The best shape of cluster for the Hubbard model on the triangular lattice at n = 5/6

Spin-½ electrons move on an infinite two-dimensional lattice. The bond vectors, in the lattice basis, are (1,0), (0,1), (1,1). Each site has six bonds.

  H = −Σ_bonds t T_ij + Σ_sites U d_i,

with T_ij = Σ_σ (c†_iσ c_jσ + h.c.), n_i = n_i↑ + n_i↓ and d_i = n_i↑ n_i↓. Here t = 1 and U = 10. There are n = 5/6 electrons per site, and e is the ground-state energy per site.

Which of these clusters of five sites gives the highest lower bound on e? Sites are named by position, so 10 is the site at (1,0).
  (a) 01 02 10 11 22
  (b) 00 01 10 12 21
  (c) 00 01 02 10 12
  (d) 00 01 02 11 22
  (e) 00 01 02 10 11
  (f) 00 01 10 11 22
  (g) 00 01 11 21 22
  (h) 00 01 02 11 12

Bounds are rounded outwards (lower ones down, upper ones up). Gaps come from the printed numbers.

Averaging a ground state over the lattice's symmetries keeps its energy and gives equivalent terms equal means. So if a cluster operator h has the same total coefficient, for each type of term, as one cell of H − μ Σ n_i, then e − (5/6)μ = ⟨h⟩, which is at least the lowest level λ of h over all sectors of particle number and Sᶻ. Each bound has its own best μ, and a cluster's means refer to a mixture of the lowest states of h with the right density. A cell has three bonds, so with the sites numbered as listed, equal weights are:
cluster | bonds | shape | weight of a bond | of a site
(a) | 12 14 34 45 | tree | 3/4 | 1/5
(b) | 12 13 24 35 | path | 3/4 | 1/5
(c) | 12 14 23 25 35 | triangle, two dangling sites | 3/5 | 1/5
(d) | 12 14 23 24 45 | triangle, two dangling sites | 3/5 | 1/5
(e) | 12 14 15 23 25 45 | two triangles, one dangling site | 1/2 | 1/5
(f) | 12 13 14 24 34 45 | two triangles, one dangling site | 1/2 | 1/5
(g) | 12 13 23 34 35 45 | two triangles | 1/2 | 1/5
(h) | 12 14 23 24 25 35 45 | three triangles | 3/7 | 1/5

Upper bounds come from trial states. Uncorrelated sites, filled at random so as to minimize just the on-site terms, have energy 0. A Hartree–Fock state in a tripled cell (local spins up to 0.36, hardly any net spin) gives e ≤ −0.8625. Separate strips holding 5/6 of the bonds, in matrix-product states of bond dimension 120, give e ≤ −0.9201. A gap is the distance from a lower bound to −0.9201, relative to the energy 0.9201 gained over the uncorrelated sites.

Each bound is at its best μ. N lists the particle numbers in one optimal mixture, with uncertified probabilities.
cluster | equal weights | optimized weights | gap | N | seconds
(a) | −2.6350 | −2.2843 | 148% | 4 (0.83), 5 (0.17) | 0.1
(b) | −2.8067 | −2.6467 | 188% | 4 (0.83), 5 (0.17) | 0.1
(c) | −2.5591 | −2.1585 | 135% | 4 (0.83), 5 (0.17) | 0.2
(d) | −2.3535 | −2.1002 | 128% | 4 (0.83), 5 (0.17) | 0.1
(e) | −2.1346 | −1.8514 | 101% | 4 (0.83), 5 (0.17) | 0.1
(f) | −1.9997 | −1.8257 | 98% | 4 (0.83), 5 (0.17) | 0.2
(g) | −2.2952 | −1.9568 | 113% | 4 (0.83), 5 (0.17) | <0.1
(h) | −1.8944 | −1.7324 | 88% | 4 (0.83), 5 (0.17) | 0.1

Cluster (h) is best either way. Here a cluster with more bonds always gives the better optimized bound. Reweighting helps (c) most, by 0.4006.

The weights of (b), at μ = 2.44, round to
  h = −2.12(T_12 + T_13)/2 − 0.88(T_24 + T_35)/2 + 3.72 d_1 + 5.11(d_2 + d_3)/2 + 1.17(d_4 + d_5)/2 − 0.8 n_1 − 1.15(n_2 + n_3)/2 − 0.49(n_4 + n_5)/2.
With 0, 1, 2, … electrons the lowest levels are about 0.00, −2.24, −3.74, −4.30, −4.680, −4.680, −4.36, −3.59, −1.93, 1.08, 5.12. The proved minimum gives e ≥ −4.6801 + 2.44 × 5/6 ≥ −2.6468. A separate certificate, not shown, has less rounded coefficients, and its own minimum over all particle numbers gives −2.6467.

The weights of (f), at μ = 3.93, round to
  h = −0.71(T_12 + T_13)/2 − 0.65 T_14 − 1.18(T_24 + T_34)/2 − 0.46 T_45 + 2.56 d_1 + 1.56(d_2 + d_3)/2 + 5.29 d_4 + 0.59 d_5 − 1.05 n_1 − 0.88(n_2 + n_3)/2 − 1.8 n_4 − 0.2 n_5.
The levels are about 0.00, −2.67, −4.44, −4.80, −5.100, −5.104, −4.96, −4.47, −3.48, −1.73, 2.14. The proved minimum gives e ≥ −5.1036 + 3.93 × 5/6 = −1.8286. A separate certificate with less rounded coefficients gives −1.8257.

For (h), at μ = 3.43, h is the sum over rows of the coefficient times the average of the operators.
operators | equal share | mean at equal shares (uncertified) | optimized coefficient, rounded
T_ij, total −3:
  T_12, T_23 | 2/7 | 0.73 | −0.84
  T_14, T_35 | 2/7 | 1.13 | −0.67
  T_24, T_25 | 2/7 | 0.87 | −0.85
  T_45 | 1/7 | 0.37 | −0.64
d_i, total 10:
  d_1, d_3 | 2/5 | 0.06 | 1.81
  d_2 | 1/5 | 0.06 | 3.62
  d_4, d_5 | 2/5 | 0.06 | 4.57
n_i, total −3.43:
  n_1, n_3 | 2/5 | 0.89 | −0.53
  n_2 | 1/5 | 0.71 | −1.47
  n_4, n_5 | 2/5 | 0.84 | −1.43
The levels are about 0.00, −2.24, −3.95, −4.34, −4.590, −4.595, −4.16, −3.22, −1.64, 0.64, 3.14. The proved minimum gives e ≥ −4.5946 + 3.43 × 5/6 ≥ −1.7363. A separate certificate with less rounded coefficients gives −1.7324. Equal weights let ⟨T_14⟩ exceed ⟨T_45⟩ by 0.76, and the optimum brings both to about 0.76.

The gap 0.8123 of (h) splits among the terms of H by the difference of their uncertified means:
term | coefficient per site | mean in the bound | in the best trial state | part of the gap
T_ij | −3 | 0.75521 | 0.41255 | 1.028
d_i | 10 | 0.05332 | 0.03175 | −0.216

Two shapes can share H, each adding its own λ. Pairing (h) with (a), (b), (c), (d), (e), (f) or (g) gains nothing at this precision.

Result: −1.7324 ≤ e ≤ −0.9201, a gap of 88%. The lower bound comes from the separate certificate for cluster (h). The best mean-field energy found, −0.8625, is too high by 0.0576 to 0.8699.

With U set to zero, the optimized bounds become (a) −3.4157, (b) −3.9208, (c) −3.2832, (d) −3.2506, (e) −2.8533, (f) −2.8161, (g) −2.9581 and (h) −2.7311, so the lead is unchanged.